Six spin-polarized electrons in a two-dimensional parabolic dot

N = 6 spin-polarized electrons have H = Σ½(pᵢ² + rᵢ²) + ΣV(rᵢⱼ) on ℝ², in oscillator units, with V = 1/r for each of 15 pair distances r. The ratio of the oscillator length to the effective Bohr radius is thus 1. E is the ground-state energy.

Bounds are rounded outwards (lower ones down, upper ones up), and the constants in the tangent bound in the safe direction. Gaps come from the printed numbers.

Filling shells gives 1 × 1 + 2 × 2 + 3 × 3 = 14 for V = 0, of which 13 is internal. Keeping fractions x of the internal kinetic energy and y of the trap leaves 13√(xy).

Tangent: convexity in r² gives 1/r ≥ 3/(2 × 2.55) − r²/(2 × 2.55³). Over 15 pairs that uses 6 × 1/2.55³ ≤ 0.36186 of the trap, so E ≥ 1 + 13√0.63814 + 22.5/2.55, at least 20.20.

Pairs: give them 0.1 of the kinetic energy and 0.44 of the trap, as 0.2p²/6 + 0.44r²/12 + 1/r each. Its levels are certified to be at least 0.6941 in odd states. So E ≥ 1 + 13√(0.9 × 0.56) + 15 × 0.6941 ≥ 20.64. Giving them everything, as Hall and Post do, yields 19.23.

Onsager: centre a countercharge 6 on the centre of mass, ρ = 0, with surface density ∝ √(3.6² − ρ²). In the plane its potential is at least 4.5π(1 − ρ²/25.92)/3.6, and its self-energy is 10.8π/3.6. Spreading each electron on a sphere of radius 3.6/√18 costs at most √18/3.6. As field energy is positive, ΣV + 0.30301 × ½Σρᵢ² ≥ 1 × (14.137 − 7.071) up to rounding, so E ≥ 1 + 13√0.69699 + 7.066, at least 18.91.

From above, take the closed-shell determinant at internal frequency Ω. By relative quanta q, with 1/r in units of √(πΩ/2):
q | pairs | ⟨1/r⟩ | product
1 | 21/2 | 1/2 | 5.250
3 | 9/2 | 3/8 | 1.688
The sum is 6.938, so the energy is 1 + 6.5(Ω + 1/Ω) + 8.695√Ω, and Ω = 0.75 gives E ≤ 22.08.

Relative to the shift 22.08 − 14, the gaps are 23% for the tangent, 18% for pairs and 39% for Onsager, so 20.64 ≤ E ≤ 22.08.

For other N:
N | free | tangent point | tangent bound | radius | Onsager | Ω | upper
3 | 5 | 2.2 | 6.43 | 3.55 | 5.71 | 0.81 | 6.79
5 | 11 | 2.45 | 15.24 | 3.6 | 14.08 | 0.77 | 16.50
7 | 18 | 2.65 | 26.31 | 3.7 | 25.01 | 0.74 | 28.99
12 | 40 | 3.05 | 63.08 | 4.05 | 63.04 | 0.7 | 71.44